Borromean windows of AABC and its parts, in barrier-ringed wells

Particles move in the three-dimensional continuum at zero total momentum, with H = Σkᵢpᵢ² + gΣxᵢⱼ v(rᵢⱼ), p = −i∇ and v(r) = −exp(−r²) + 0.3 exp(−(r/1.5)²). Here k = ħ²/2m is 1 for A, 1/3 for B and 1/3 for C, and x is 0.75 for AA, 1 for AB, 0.85 for AC and 0.4 for BC. Like particles are bosons. For AAB, AAC, ABC and AABC, numbered as written, bound the critical g above which H has negative spectrum. Which can be bound while none of their parts is?

Bounds are rounded outwards (lower ones down, upper ones up), which can only narrow a proved window. The table's ratios come from the printed bounds, and are also rounded outwards.

Counting nodes at zero energy shows that p² + gv first binds at g₀ ∈ [6.4118, 6.4119]. So a pair binds at g₀(kᵢ + kⱼ)/x, which is in [17.098, 17.099] for AA, [8.549, 8.550] for AB, [10.057, 10.058] for AC and [10.686, 10.687] for BC.
If the kinetic energy T is at least Σaᵢⱼpᵢⱼ², with each pᵢⱼ conjugate to rᵢⱼ, then H ≥ 0 for g ≤ g₀ min(a/x). The naive shares (kᵢ + kⱼ)/(number of bodies − 1) drop each pair's overall motion, and Hall and Post's (kᵢ + kⱼ)(mᵢ + mⱼ)/Σm do not. Better still, take a simplex with squared edges Dᵢⱼ, put (Dⱼₗ − Dᵢₗ)/2Dᵢⱼ of each spectator's pₗ into pᵢⱼ, match T whenever pᵢ = −pⱼ and the rest vanish, and tune D until a is nearly proportional to x. Shares and their equations are exact rationals, used unrounded, and decimals of a/x are rounded down. In the other direction, a trial state has negative energy above g = ⟨T⟩/⟨−Σxv⟩.

AAB. For AA and AB, the naive a/x = (4/3, 2/3) gives 4.274, and Hall and Post's (16/15, 16/15) gives 6.839. Edges D₁₂ = 3 and D₁₃ = 2 give p₁₂ = (p₁ − p₂)/2 and p₁₃ = (p₁ − p₃)/2 − (1/4)p₂. Matching needs
a₁₂ + (9/8) a₁₃ = 2
(1/4) a₁₂ + (17/16) a₁₃ = 4/3
so T = (4/5) p₁₂² + (16/15) (p₁₃² + p₂₃²). Now a/x ≥ (16/15, 16/15), and nothing binds up to 6.839.

AAC. For AA and AC, the naive a/x = (4/3, 0.7843) gives 5.028, and Hall and Post's (16/15, 1.254) gives 6.839. Edges D₁₂ = 16 and D₁₃ = 11 give p₁₂ = (p₁ − p₂)/2 and p₁₃ = (p₁ − p₃)/2 − (5/22)p₂. Matching needs
a₁₂ + (128/121) a₁₃ = 2
(1/4) a₁₂ + (130/121) a₁₃ = 4/3
so T = (134/147) p₁₂² + (605/588) (p₁₃² + p₂₃²). Now a/x ≥ (1.215, 1.210), and nothing binds up to 7.758.

ABC. For AB, AC and BC, the naive a/x = (2/3, 0.7843, 5/6) gives 4.274, and Hall and Post's (16/21, 0.8963, 10/7) gives 4.885. Edges D₁₂ = 49, D₁₃ = 53 and D₂₃ = 40 give p₁₂ = (p₁ − p₂)/2 − (13/98)p₃, p₁₃ = (p₁ − p₃)/2 − (9/106)p₂ and p₂₃ = (p₂ − p₃)/2 + (1/20)p₁. Matching needs
a₁₂ + 0.3421 a₁₃ + 0.2025 a₂₃ ≈ 1.333
0.4002 a₁₂ + a₁₃ + 0.3025 a₂₃ ≈ 1.333
0.1349 a₁₂ + 0.1723 a₁₃ + a₂₃ ≈ 0.6667
so T ≈ 0.9712 p₁₂² + 0.8256 p₁₃² + 0.3934 p₂₃². Now a/x ≥ (0.9712, 0.9713, 0.9833), and nothing binds up to 6.227.

AABC. For AA, AB, AC and BC, the naive a/x = (8/9, 4/9, 0.5228, 5/9) gives 2.849, and Hall and Post's (2/3, 2/3, 0.7843, 5/4) gives 4.274. Edges D₁₂ = 97, D₁₃ = 68, D₁₄ = 72 and D₃₄ = 49 give p₁₂ = (p₁ − p₂)/2, p₁₃ = (p₁ − p₃)/2 − (29/136)p₂ − (23/136)p₄, p₁₄ = (p₁ − p₄)/2 − (25/144)p₂ − (19/144)p₃ and p₃₄ = (p₃ − p₄)/2 + (2/49)(p₁ + p₂). Matching needs
a₁₂ + 1.0174 a₁₃ + 0.9075 a₁₄ ≈ 2
(1/4) a₁₂ + 1.0822 a₁₃ + 0.4011 a₁₄ + 0.2108 a₃₄ ≈ 1.333
(1/4) a₁₂ + 0.4497 a₁₃ + 1.1065 a₁₄ + 0.2925 a₃₄ ≈ 1.333
0.2190 a₁₃ + 0.2709 a₁₄ + a₃₄ ≈ 0.6667
so T ≈ 0.5935 p₁₂² + 0.7861 (p₁₃² + p₂₃²) + 0.6686 (p₁₄² + p₂₄²) + 0.3134 p₃₄². Now a/x ≥ (0.7913, 0.7860, 0.7865, 0.7834), and nothing binds up to 5.023.

Sums of correlated Gaussians (their number and time in brackets) give upper bounds. The last column is the critical g relative to the g at which one of the cluster's pairs first binds, so it is at most 1.
cluster | critical g ≥ | ≤, small basis | ≤, large basis | ratio
AAB | 6.839 | 7.774 (8, 0.1 s) | 7.763 (32, 1.3 s) | [0.799, 0.909]
AAC | 7.758 | 8.876 (8, 0.1 s) | 8.864 (32, 1.4 s) | [0.771, 0.882]
ABC | 6.227 | 7.181 (8, 0.1 s) | 7.159 (32, 0.7 s) | [0.728, 0.838]
AABC | 5.023 | 6.004 (10, 0.2 s) | 5.993 (48, 5.4 s) | [0.587, 0.702]
AAB is bound with no bound part for 7.763 < g ≤ 8.549. AAC is bound with no bound part for 8.864 < g ≤ 10.057. ABC is bound with no bound part for 7.159 < g ≤ 8.549. AABC is bound with no bound part for 5.993 < g ≤ 6.227.